Order of two Bloch levels at Γ in a rectangular lattice with plane group p2mm

A particle in the infinite continuum has H = −∇² + V, with

V = 0.4 C₁ − 0.2 C₂
C₁ = cos y
C₂ = cos x cos y

The coordinates are the phases bᵢ·r of the cell's reciprocal basis, so ∇² = ∂x² + 0.75∂y², with energies in units of ħ²b₁²/2m. Reciprocal vectors G = (h, j) have integer entries, and |G|² = h² + 0.75j².

At Bloch vector k = (0, 0), sector A is even under (x, y) → (−x, y) and (−x, −y). Sector B is even under (−x, y), and odd under (−x, −y). Bound their lowest levels, E_A and E_B, and Δ = E_B − E_A.

Bounds are rounded outwards (lower ones down, upper ones up). Percentages, and bounds on Δ for this V, come from the printed numbers.

Term by term, V ≥ v = −(0.4×1 + 0.2×1) = −0.6.

Sector A has symmetrized waves of kinetic energy 0, 0.75, 1, …, of which six are needed.

function | kinetic energy t | mean square
f₁ = 1 | 0 | 1
f₂ = cos y | 0.75 | 1/2
f₃ = cos x | 1 | 1/2
f₄ = cos x cos y | 1.75 | 1/4
f₅ = cos 2y | 3 | 1/2
f₆ = cos x cos 2y | 4 | 1/4

C₁f₁ = f₂
C₂f₁ = f₄
Vf₁ = 0.4 f₂ − 0.2 f₄
C₁f₂ = (1/2) f₁ + (1/2) f₅
C₂f₂ = (1/2) f₃ + (1/2) f₆
Vf₂ = 0.2 f₁ − 0.1 f₃ + 0.2 f₅ − 0.1 f₆

So f₁ has energy θ = 0, and squared couplings (after normalization) w₂ = 0.4²/2 = 0.08 and w₄ = 0.2²/4 = 0.01. Orthogonal to f₁ and f₂, H ≥ t + v ≥ 1 − 0.6 = 0.4. So E = −0.106 is a lower bound if the Schur complement of H − E on f₁ and f₂ is nonnegative. Each other function lowers that by at most the product of its couplings over t + v − E, which leaves [[a, b], [b, c]], with
a = 0.106 − 0.01/1.256 ≥ 0.098
c = 0.428 − 0.005/0.506 − 0.02/2.506 − 0.0025/3.506 ≥ 0.4094
b = 0.2
As a > 0 and ac ≥ b², E_A ≥ −0.106. From above, f₁ + u f₂ has energy (0.4 u + 0.375 u²)/(1 + 0.5 u²), and u = −0.47 gives E_A ≤ −0.094.

Sector B starts at t = 0.75, 1.75, 3, …, of which six are needed.

function | t | mean square
g₁ = sin y | 0.75 | 1/2
g₂ = cos x sin y | 1.75 | 1/4
g₃ = sin 2y | 3 | 1/2
g₄ = cos x sin 2y | 4 | 1/4
g₅ = sin 3y | 6.75 | 1/2
g₆ = cos x sin 3y | 7.75 | 1/4

C₁g₁ = (1/2) g₃
C₂g₁ = (1/2) g₄
Vg₁ = 0.2 g₃ − 0.1 g₄
C₁g₃ = (1/2) g₁ + (1/2) g₅
C₂g₃ = (1/2) g₂ + (1/2) g₆
Vg₃ = 0.2 g₁ − 0.1 g₂ + 0.2 g₅ − 0.1 g₆

Here θ = 0.75, and w₃ = 0.2² = 0.04 and w₄ = 0.1²/2 = 0.005. Keeping g₁ and g₃, with E = 0.7303 below 1.75 − 0.6:
a = 0.0197 − 0.005/2.6697 ≥ 0.01782
c = 2.2697 − 0.005/0.4197 − 0.04/5.4197 − 0.005/6.4197 ≥ 2.24962
b = 0.2
As a > 0 and ac ≥ b², E_B ≥ 0.7303. From above, g₁ + u g₃ has energy (0.75 + 0.4 u + 3 u²)/(1 + u²), and u = −0.088 gives E_B ≤ 0.7324.

So far 0.8243 ≤ Δ ≤ 0.8384, which already puts A lower. Now let P project on a sector's n functions of least kinetic energy, listed above or not. Ritz's upper bound ignores the rest. Schur's lower bound keeps the couplings to them, but lowers V to −0.6 among them. Aronszajn's lowers W = V + 0.6 ≥ 0 to WP(PWP)⁻¹PW, and also bounds the second level, which Temple's inequality needs.

sector | n | Ritz (upper) | Schur | Aronszajn | Temple | (upper − best lower)/splitting | time
A | 1 | 0.00 | −0.23 | −0.18 | −0.23 | 22% | 3 ms
A | 3 | −0.0956 | −0.1064 | −0.1051 | −0.1134 | 1.1% | 2 ms
A | 7 | −0.103390 | −0.103402 | −0.103401 | −0.103460 | 0.0013% | 3 ms
B | 1 | 0.750 | 0.724 | 0.725 | 0.637 | 3.0% | 3 ms
B | 3 | 0.7324 | 0.7303 | 0.7303 | 0.7267 | 0.25% | 2 ms
B | 7 | 0.730672 | 0.730653 | 0.730653 | 0.730554 | 0.0023% | 3 ms
B | 16 | 0.73065457 | 0.73065456 | 0.73065456 | 0.73065456 | 1.2×10⁻⁶% | 3 ms

Hence 0.83404456 ≤ Δ ≤ 0.83405557, and A is lower. Among all the levels at this k (uncertified), E_A is band 1 and E_B is band 2.

First-order perturbation theory gives Δ = 0.75. Second order gives 0 − 0.08/0.75 − 0.01/1.75 ≈ −0.112381 for A, which is provably too low, by about 1.1% of |Δ|. For B it gives 0.75 − 0.04/2.25 − 0.005/3.25 ≈ 0.730684, which is provably too high, by about 0.0035% of |Δ|.

With λV in place of V, the two unrounded second-order sums predict Δ ≈ 0.75 + 0.09306 λ².

λ | predicted | certified Δ
−1 | 0.843 | [0.834, 0.835]
0.25 | 0.756 | [0.755, 0.756]
0.5 | 0.773 | [0.772, 0.773]
1 | 0.843 | [0.834, 0.835]
2 | 1.12 | [1.02, 1.03]
4 | 2.24 | [1.48, 1.49]